36 bosons on Haldane's sphere at 2l = 9 with Gaussian repulsion

N = 36 bosons share the 10 orbitals of one Landau level on a sphere, a finite shell with l = 9/2. That is one flux quantum below the value 2l = (1/3) N − 2 of the Read–Rezayi ν = 3 state. With n_m the number of pairs of angular momentum 2l − m (m even), and Haldane's pseudopotentials V_m as coefficients,
H = 0.722 n₀ + 0.4 n₂ + 0.245 n₄ + 0.17 n₆ + 0.138 n₈.
These are the rounded values for exp(−r²/8) in the n = 0 Landau level, with r the chord in magnetic lengths ℓ and radius √(9/2). There is no neutralizing background. Bound the ground-state energy E.

Bounds are rounded outwards (lower ones down, upper ones up), and the certificate's constant down. Gaps come from the printed numbers, and the shares of the excess are rounded to sum to 100%.

The 5 numbers n_m ≥ 0 sum to 630. Spread evenly over the pair states they give 275.10, the mean energy of all 8.9×10⁸ states. The occupations 9 0 0 0 0 20 0 0 0 7 of the L_z orbitals give E ≤ 247.94. An unrestricted condensate (0.1 s) gives E ≤ 250.48. Gaps to the best upper bound are given as shares of the 27.16 gained below that mean.

Minimizing ⟨H⟩ over mean n_m, under conditions that every state obeys, bounds E from below. The rank-k density multipole has the square G_k = 36 + 2 Σ R_k(m) n_m ≥ 0, where the 6j symbol in R_k(m) = 10(−1)^m{9/2 9/2 9−m; 9/2 9/2 k} makes it a polynomial in x = (9 − m)(10 − m)/49.5 − 1: R₁ = x, R₂ = (99 x² + 2 x − 33)/64.
With G₁ alone, the minimum 222.27 has n₂ ≈ 438.23 and n₄ ≈ 191.77, where R₁ ≈ 0.131, −0.394 and G₁ = 0. Dually, with rounded multipliers, every V_m ≥ 0.3612 + 0.2951 R₁, and Σ R_k n_m ≥ −18, so E ≥ 630·0.3612 − 18·0.2951 ≥ 222.24.
With G₁ and G₂ alone, the minimum 241.23 has n₀ ≈ 85.52, n₂ ≈ 398.29 and n₈ ≈ 146.18, where R₂ ≈ 0.545, −0.485, 0.879 and G₁ = G₂ = 0. Dually, again with rounded multipliers, every V_m ≥ 0.3951 + 0.3441 R₁ + 0.0831 R₂, so E ≥ 630·0.3951 − 18·0.4272 ≥ 241.22.
With G₁, …, G₃ alone, the minimum 242.67 has n₀ ≈ 118.27, n₂ ≈ 300.11, n₄ ≈ 16.89 and n₆ ≈ 194.73, where R₃ ≈ 0.294, −0.261, 0.451, 0.092 and G₁ = G₂ = G₃ = 0.
Each row gives the bound, and the multipole that its minimum violates most, both from unrounded n_m.
conditions | E ≥ | gap | worst multipole | time
G_k, k ≤ 1 | 222.27 | 95% | G₂ = −499 | <1 ms
G_k, k ≤ 2 | 241.23 | 25% | G₃ = −343 | <1 ms
G_k, k ≤ 3 | 242.67 | 19% | all ≥ 0 | <1 ms
Onsager's choice, subtracting the potential's own multipole expansion, gives 242.51 (gap 20%).

A rounded certificate for the full linear program subtracts
0.1694 G₁ + 0.0407 G₂ + 0.0049 G₃
from H, leaving the constant −7.74000 and pair energies ≥ 0.39739. So E ≥ 630·0.39739 − 7.74000 ≥ 242.61. The best trial state's excess of 5.33 over that sits, by unrounded values, in G₁ (72%), G₂ (20%) and G₃ (5%), with the other 3% in smaller terms. The unrounded certificate, which isn't printed, proves the stronger 242.67.

In all, 242.67 ≤ E ≤ 247.94, with the lower bound from the unrounded certificate.

The mean n_m at each optimum, and the structure factor from all the unrounded n_m (uncertified):
m | x | spread evenly | linear program | best trial
0 | 0.82 | 217.64 | 118.27 | 142.76
2 | 0.13 | 171.82 | 300.11 | 231.08
4 | −0.39 | 126.00 | 16.89 | 143.97
6 | −0.76 | 80.18 | 194.73 | 52.48
8 | −0.96 | 34.36 | 0 | 59.72
G_k/36 for k = 1, …, 9, linear program: 0, 0, 0, 1.73, 13.09, 3.97, 0.35, 6.87, 4.25.
Best trial: 0.63, 0.73, 1.34, 5.95, 3.81, 5.71, 5.54, 3.09, 4.93.

Adding ⟨H⟩ ≤ 247.94 and extremizing each quantity proves that every ground state has 118.27 ≤ ⟨n₀⟩ ≤ 187.62, 75.58 ≤ ⟨n₂⟩ ≤ 303.31, 16.34 ≤ ⟨G₄⟩ ≤ 306.25 and G₁ ≤ 31.1. As L(L + 1) = 24.75 G₁, its angular momentum is L ≤ 27, out of a possible 162.